Magnetization steps of spins 3/2 on a strip of 7 edge-sharing triangles

All 9 sites have spin s = 3/2. H = Σ J Sᵢ·Sⱼ over 15 bonds:
J = 1 on 1–2, 1–3, 2–3, 2–4, 3–4, 3–5, 4–5, 4–6, 5–6, 5–7, 6–7, 6–8, 7–8, 7–9, 8–9
Bound the lowest energy E(S) of each total spin. With M the total Sᶻ, which M are provably the ground state's in H − hM?

Bounds on E(S) are rounded outwards (lower ones down, upper ones up), and the largest ε is rounded up. Gaps, steps and percentages come from the printed numbers.

The polarized state has E(27/2) = 15×2.25 = 33.75. A magnon Σ uᵢS⁻ᵢ lowers this by ε if εuᵢ = Σⱼ J sⱼ(uᵢ − uⱼ). Here Σⱼ J sⱼ is 3 on {1,9}, 4.5 on {2,8} and 6 on {3…7}, which leads to ε(ε⁴ − 21ε³ + (297/2)ε² − (3105/8)ε + 3807/16)(ε⁴ − 24ε³ + 207ε² − (6021/8)ε + 15309/16) = 0. The largest ε is the top root of ε⁴ − 21ε³ + (297/2)ε² − (3105/8)ε + 3807/16, just under 8.6728. With each spin split into 2s spins 1/2, magnons are bosons whose hard cores and SᶻSᶻ repulsion (J > 0) only raise the energy, so E(27/2 − k) ≥ 33.75 − 8.6728k, and ε is the saturation field.

For S = 23/2, split H − 8.6M into solvable pieces, whose minima add up to a lower bound. S(A) sums the spins on the sites A, and a ⊗ b → c gives the sizes of two spins and of their sum. M′ is a piece's own M:
  0.4 S₁·S₂ − 2.2M′ is least at 3/2 ⊗ 3/2 → 3: 0.4×2.25 − 2.2×3 = −5.7; likewise S₈·S₉
  0.2 S₁·S₃ − 0.6M′ is least at 3/2 ⊗ 3/2 → 2: 0.2×(−0.75) − 0.6×2 = −1.35; likewise S₇·S₉
  0.4 S₂·S₄ − 1.2M′ is least at 3/2 ⊗ 3/2 → 2: 0.4×(−0.75) − 1.2×2 = −2.7; likewise S₆·S₈
  0.2 S₃·S₅ − 0.6M′ is least at 3/2 ⊗ 3/2 → 2: 0.2×(−0.75) − 0.6×2 = −1.35; likewise S₅·S₇
  0.2 S₄·S₆ − 0.6M′ is least at 3/2 ⊗ 3/2 → 2: 0.2×(−0.75) − 0.6×2 = −1.35
  0.2 S₃·S(1,5) − 0.9M′ is least at 3/2 ⊗ 3 → 7/2: 0.2×0 − 0.9×(7/2) = −3.15; likewise S₇·S(5,9)
  0.2 S₄·S(2,6) − 0.8M′ is least at 3/2 ⊗ 3 → 7/2: 0.2×0 − 0.8×(7/2) = −2.8; likewise S₆·S(4,8)
  0.3 S(1,2,3)² − 2.7M′ is least at spin 7/2: 0.3×15.75 − 2.7×(7/2) = −4.725; likewise S(7,8,9)²
  0.2 S(2,3,4)² − 1.7M′ is least at spin 7/2: 0.2×15.75 − 1.7×(7/2) = −2.8; likewise S(6,7,8)²
  0.3 S(3,4,5)² − 2.1M′ is least at spin 5/2: 0.3×8.75 − 2.1×(5/2) = −2.625; likewise S(5,6,7)²
  0.2 S(4,5,6)² − 1.4M′ is least at spin 5/2: 0.2×8.75 − 1.4×(5/2) = −1.75
Bonds in several pieces get their full J: 0.6 + 0.4 = 1 on 1–2, 2–3, 3–4, 4–5; 0.6 + 2×0.2 = 1 on 1–3, 3–5; 2×0.4 + 0.2 = 1 on 2–4; 0.4 + 3×0.2 = 1 on 4–6 (and bonds equivalent by symmetry). The pieces' fields total 2.7 + 2.2 + 0.9 + 0.6 = 6.4 on 1, 9; 2.7 + 2.2 + 1.7 + 1.2 + 0.8 = 8.6 on 2, 8; 2.7 + 2.1 + 1.7 + 0.9 + 2×0.6 = 8.6 on 3, 7; 2.1 + 1.7 + 1.4 + 1.2 + 2×0.8 + 0.6 = 8.6 on 4, 6; 2×2.1 + 1.4 + 2×0.9 + 2×0.6 = 8.6 on 5. The field missing on single spins costs at most 2×2.2×(3/2) = 6.6. Subtract the squares' s(s+1) terms, 20.25. The sum is −2×5.7 − 2×1.35 − 2×2.7 − 2×1.35 − 1.35 − 2×3.15 − 2×2.8 − 2×4.725 − 2×2.8 − 2×2.625 − 1.75 − 6.6 − 20.25 = −84.35, so at M = S, E(S) ≥ −84.35 + 8.6S.

A moment bound minimizes ⟨H⟩ requiring only ⟨O†O⟩ ≥ 0 for spin polynomials O of a given degree (at degree 3, scalars and vectors on connected sites), and that S² acts as S(S+1) in the moments used. From degree 2 it also uses two facts about a sector's lowest state: ⟨[H, Sᵢ·Sⱼ×Sₖ]⟩ = 0, and ⟨[O, [H, O]]⟩ ≥ 0 for O = Σ c Sᵢ·Sⱼ. At S = 23/2 the sizes are 20 (<0.1 s), 366 (0.3 s) and 1839 (4 s) moments. Certified bounds on E(S), with the pieces retuned for each S:
S | multiplets | magnons ≥ | pieces ≥ | degree 1 ≥ | degree 2 ≥ | degree 3 ≥ | trial ≤
25/2 | 8 | 25.077 | 24.000 | 14.590 | 24.911 | 25.077 | 25.078
23/2 | 36 | 16.404 | 14.583 | 7.191 | 16.907 | 17.132 | 17.171
21/2 | 120 | 7.731 | 6.392 | 0.452 | 9.688 | 9.968 | 10.110
19/2 | 321 | −0.942 | −1.050 | −5.650 | 3.205 | 3.518 | 3.689
17/2 | 720 | −9.614 | −7.584 | −11.135 | −2.585 | −2.263 | −2.060
15/2 | 1392 | −18.287 | −13.250 | −16.014 | −7.720 | −7.405 | −7.222
13/2 | 2352 | −26.960 | −18.500 | −20.260 | −12.218 | −11.913 | −11.786
11/2 | 3501 | −35.633 | −22.584 | −23.783 | −16.063 | −15.749 | −15.654
9/2 | 4600 | −44.306 | −26.481 | −26.604 | −19.200 | −18.866 | −18.764
7/2 | 5300 | −52.978 | −28.824 | −28.764 | −21.619 | −21.288 | −21.168
5/2 | 5256 | −61.651 | −30.690 | −30.299 | −23.381 | −23.058 | −22.929
3/2 | 4269 | −70.324 | −30.750 | −31.240 | −24.531 | −24.212 | −24.076
1/2 | 2400 | −78.997 | −30.750 | −31.599 | −25.079 | −24.773 | −24.672

Relative to the spectrum's width, about 33.75 + 24.672 = 58.422, the worst gaps to the trial energies are 93% for magnons (at S = 1/2), 13% for pieces (at S = 5/2), 18% for degree 1 (at S = 25/2), 0.90% for degree 2 (at S = 17/2) and 0.35% for degree 3 (at S = 17/2).

M = S is lowest wherever its trial energy − hS is below the lower bound − hS′ of every other spin S′. That proves these steps below saturation:
  M = 1/2 between h = 0 and −24.212 + 24.672 = 0.46
  M = 3/2 between h = −24.076 + 24.773 = 0.697 and −23.058 + 24.076 = 1.018
  M = 5/2 between h = −22.929 + 24.212 = 1.283 and −21.288 + 22.929 = 1.641
  M = 7/2 between h = −21.168 + 23.058 = 1.89 and −18.866 + 21.168 = 2.302
  M = 9/2 between h = −18.764 + 21.288 = 2.524 and −15.749 + 18.764 = 3.015
  M = 11/2 between h = −15.654 + 18.866 = 3.212 and −11.913 + 15.654 = 3.741
  M = 13/2 between h = −11.786 + 15.749 = 3.963 and −7.405 + 11.786 = 4.381
  M = 15/2 between h = −7.222 + 11.913 = 4.691 and −2.263 + 7.222 = 4.959
  M = 17/2 between h = −2.06 + 7.405 = 5.345 and 3.518 + 2.06 = 5.578
  M = 19/2 between h = 3.689 + 2.263 = 5.952 and 9.968 − 3.689 = 6.279
  M = 21/2 between h = 10.11 − 3.518 = 6.592 and 17.132 − 10.11 = 7.022
  M = 23/2 between h = 17.171 − 9.968 = 7.203 and 25.077 − 17.171 = 7.906
  M = 25/2 between h = 25.078 − 17.132 = 7.946 and 33.75 − 25.078 = 8.672
The widest of these, at 25/27 of the full M, spans 8.4% of the saturation field.